A strict-correlation bound on the ground state of three dipoles hopping on 8 sites in a row

A finite lattice model has three spin-polarized fermionic dipoles, at most one per site. The sites are at A 0, B 1, C 2, D 3, E 4, F 5, G 6, H 7. The dipolar pair energy 216/r³ is rounded to w = 216, 27, 8, 3, 2, 1, 1 at distances r = 1, 2, 3, 4, 5, 6, 7. An attraction −w to each of D and E (−310 on the site itself) gives the rounded site energies v = A −11, B −35, C −243, D −526, E −526, F −243, G −35, H −11. With n_i counting the particles on site i, the Hamiltonian is Ĥ = T + Σ v_i n_i + W, where W is the total repulsion and T hops with amplitude −t = −20 along the bonds AB, BC, CD, DE, EF, FG, GH. E₀ is its lowest eigenvalue.

Bounds are rounded outwards (lower ones down, upper ones up). Gaps come from the printed numbers.

The pair energies are
    B   C   D   E   F   G   H
A 216  27   8   3   2   1   1
B     216  27   8   3   2   1
C         216  27   8   3   2
D             216  27   8   3
E                 216  27   8
F                     216  27
G                         216

Upper bounds. Without hopping, a best configuration (list of occupied sites) is ADE, with repulsion 8 + 3 + 216 = 227 and site energy −1063, so E₀ ≤ −836. A trial vector from diagonalizing 56 states gives E₀ ≤ −870.69, with ⟨n⟩ = A 0.13, B 0.24, C 0.16, D 0.97, E 0.97, F 0.16, G 0.24, H 0.13. Gaps are relative to the 34.69 that hopping gains.

Lower bounds. For any potential u, Ĥ = (T + Σ (v_i + u_i) n_i) + (W − Σ u_i n_i). The first part describes free fermions, and is at least the sum of its lowest filled levels, which are rounded down here. The second is classical, and is at least its minimum over the 56 configurations.
1. Take u = 0. The filled levels sum to −547.32 − 507.52 − 243.62 = −1298.46. The classical minimum is 12, at ADH (tied with AEH). So E₀ ≥ −1286.46 (gap 1199%).
2. Take u = −v, which leaves bare hopping. The filled levels sum to −37.59 − 30.65 − 20.00 = −88.24. The classical minimum is 227 − 1063 = −836, at ADE (tied with BDE, CDE, DEF, DEG and DEH). So E₀ ≥ −924.24 (gap 154%).
3. Take the mean field of the trial occupations, Σ_{j≠i} w_ij ⟨n_j⟩, rounded and shifted: u = (0, 30, 225, 190, 190, 225, 30, 0). The filled levels sum to −357.19 − 317.35 − 38.27 = −712.81. The classical minimum is 37 − 450 = −413, at ACF (tied with CFH). So E₀ ≥ −1125.81 (gap 735%).
4. Maximize over u, which is Kohn–Sham theory with the strictly correlated functional, and round: u = (0, 24, 232, 440, 440, 232, 24, 0). The filled levels sum to −110.22 − 73.27 − 37.99 = −221.48. The classical minimum is 227 − 880 = −653, at ADE (tied with BDE, CDE, CDF, CEF, DEF, DEG and DEH). So E₀ ≥ −874.48 (gap 11%).

Before u is rounded, mixtures of the free ground states and of the classical minima share one density, A 0.14, B 0.26, C 0.17, D 0.92, E 0.92, F 0.17, G 0.26, H 0.14 (uncertified; rounding makes them total 2.98). The determinant of the filled levels is itself a trial state, with energy at most −861.5. The gap of 3.79 has two sources: the trial vector lies 2.33 above step 4's sum of levels and 1.46 above its classical minimum. Eight of the vector's likeliest configurations are
configuration | repulsion W | Σu | W − Σu above its minimum | probability
BDE | 27 + 8 + 216 = 251 | 904 | 0 | 0.230
DEG | 216 + 8 + 27 = 251 | 904 | 0 | 0.230
ADE | 8 + 3 + 216 = 227 | 880 | 0 | 0.123
DEH | 216 + 3 + 8 = 227 | 880 | 0 | 0.123
CDE | 216 + 27 + 216 = 459 | 1112 | 0 | 0.113
DEF | 216 + 27 + 216 = 459 | 1112 | 0 | 0.113
BDF | 27 + 3 + 27 = 57 | 696 | 14 | 0.012
CEG | 27 + 3 + 27 = 57 | 696 | 14 | 0.012

Changing the hopping, with u optimized anew and each gap relative to that hopping's gain:
t | E₀ ≥, with u = 0 | E₀ ≥, best u | E₀ ≤ | gap
5 | −1283.3 | −843.658 | −843.465 | 2.6%
15 | −1285.0 | −862.73 | −860.80 | 7.8%
20 | −1286.5 | −874.48 | −870.69 | 11%
50 | −1305.8 | −968.34 | −945.43 | 21%
100 | −1380.8 | −1167.82 | −1109.52 | 21%
300 | −2052.7 | −1998.76 | −1917.82 | 7.5%